A particle in a wavy disc with the harmonics 4 and 5

A hard wall follows (1.5ρ cos t, ρ sin t), with ρ = 1 + 0.1 cos 4t + 0.05 cos 5t. Bound the lowest eigenvalue λ of the continuum −∇² inside.

Bounds, including those on the sums u and v, are rounded outwards (lower ones down, upper ones up). Percentages come from the printed bounds.

The area is 1.509375π, so Faber–Krahn gives λ ≥ 3.831. In polar coordinates, these two sums solve −∇²ψ = k²ψ exactly, for k = 2.01 and 2.14:

u = J₀(2.01r) + 0.03 J₁(2.01r) cos θ + 0.35 J₂(2.01r) cos 2θ − 0.25 J₃(2.01r) cos 3θ + 1.6 J₄(2.01r) cos 4θ + 3.2 J₅(2.01r) cos 5θ
v = J₀(2.14r) − 0.06 J₁(2.14r) cos θ + 0.28 J₂(2.14r) cos 2θ − 0.35 J₃(2.14r) cos 3θ + J₄(2.14r) cos 4θ + 1.7 J₅(2.14r) cos 5θ

Along the part of the wall that symmetry doesn't repeat, with each term rounded to three decimals and left out if that gives zero:

t | r, θ | u on the wall | v on the wall
0° | 1.725, 0.0° | −0.375 + 0.005 + 0.162 − 0.096 + 0.319 + 0.248 = 0.263 | −0.399 − 0.003 + 0.120 − 0.143 + 0.234 + 0.168 = −0.023
15° | 1.564, 10.1° | −0.305 + 0.008 + 0.159 − 0.072 + 0.185 + 0.106 = 0.081 | −0.354 − 0.012 + 0.125 − 0.110 + 0.138 + 0.073 = −0.140
30° | 1.262, 21.1° | −0.066 + 0.014 + 0.117 − 0.025 + 0.013 − 0.018 = 0.035 | −0.143 − 0.025 + 0.098 − 0.040 + 0.010 − 0.012 = −0.112
45° | 1.102, 33.7° | 0.102 + 0.014 + 0.054 + 0.008 − 0.055 − 0.035 = 0.088 | 0.024 − 0.026 + 0.046 + 0.013 − 0.043 − 0.025 = −0.011
60° | 1.117, 49.1° | 0.085 + 0.011 − 0.020 + 0.036 − 0.078 − 0.016 = 0.018 | 0.008 − 0.021 − 0.017 + 0.058 − 0.061 − 0.011 = −0.044
75° | 1.143, 68.1° | 0.057 + 0.006 − 0.104 + 0.041 + 0.004 + 0.040 = 0.044 | −0.022 − 0.011 − 0.089 + 0.066 + 0.003 + 0.028 = −0.025
90° | 1.100, 90.0° | 0.104 − 0.139 + 0.078 = 0.043 | 0.027 − 0.119 + 0.060 = −0.032
105° | 1.043, 111.9° | 0.169 − 0.006 − 0.094 − 0.033 + 0.003 − 0.026 = 0.013 | 0.093 + 0.012 − 0.081 − 0.054 + 0.002 − 0.019 = −0.047
120° | 1.060, 130.9° | 0.150 − 0.011 − 0.019 − 0.032 − 0.065 + 0.012 = 0.035 | 0.073 + 0.021 − 0.016 − 0.051 − 0.051 + 0.009 = −0.015
135° | 1.192, 146.3° | 0.004 − 0.013 + 0.058 − 0.009 − 0.072 + 0.051 = 0.019 | −0.074 + 0.024 + 0.049 − 0.015 − 0.056 + 0.036 = −0.036
150° | 1.383, 158.9° | −0.176 − 0.012 + 0.124 + 0.030 + 0.017 + 0.026 = 0.009 | −0.246 + 0.020 + 0.101 + 0.048 + 0.013 + 0.018 = −0.046
165° | 1.526, 169.9° | −0.282 − 0.009 + 0.160 + 0.069 + 0.172 − 0.096 = 0.014 | −0.337 + 0.014 + 0.126 + 0.107 + 0.129 − 0.066 = −0.027
180° | 1.575, 180.0° | −0.311 − 0.008 + 0.170 + 0.084 + 0.248 − 0.172 = 0.011 | −0.359 + 0.011 + 0.132 + 0.129 + 0.185 − 0.118 = −0.020

A fine grid with a bound on the second derivative proves u ≥ 0.0080 and v ≤ −0.010 on the whole wall. As v(0) = 1, a nodal domain of v lies inside, so λ ≤ 2.14² = 4.5796. If u were negative somewhere inside, that nodal domain would have the level 2.01², and so by Faber–Krahn an area of at least 1.431π. For r ≤ 0.3, |Jₘ(x)| ≤ (x/2)ᵐ/m! gives u ≥ J₀(0.603) − 0.027 > 0. The remaining area 1.419375π is too small. So u is positive, and by Barta λ ≥ 2.01² = 4.0401. Linear programs for the coefficients, which must leave a margin for the gaps in the grid, give:

highest order | lower | upper | gap/upper | time
0 | 1.94 | 5.39 | 64% | 0.2 s
1 | 2.11 | 5.17 | 59% | 0.2 s
2 | 3.37 | 5.07 | 34% | 0.2 s
4 | 3.95 | 4.64 | 15% | 0.4 s
7 | 4.12 | 4.46 | 7.6% | 0.6 s
11 | 4.21 | 4.36 | 3.4% | 1.4 s
17 | 4.247 | 4.317 | 1.6% | 1.4 s

The best lower bound, 4.247, beats Faber–Krahn by 11%.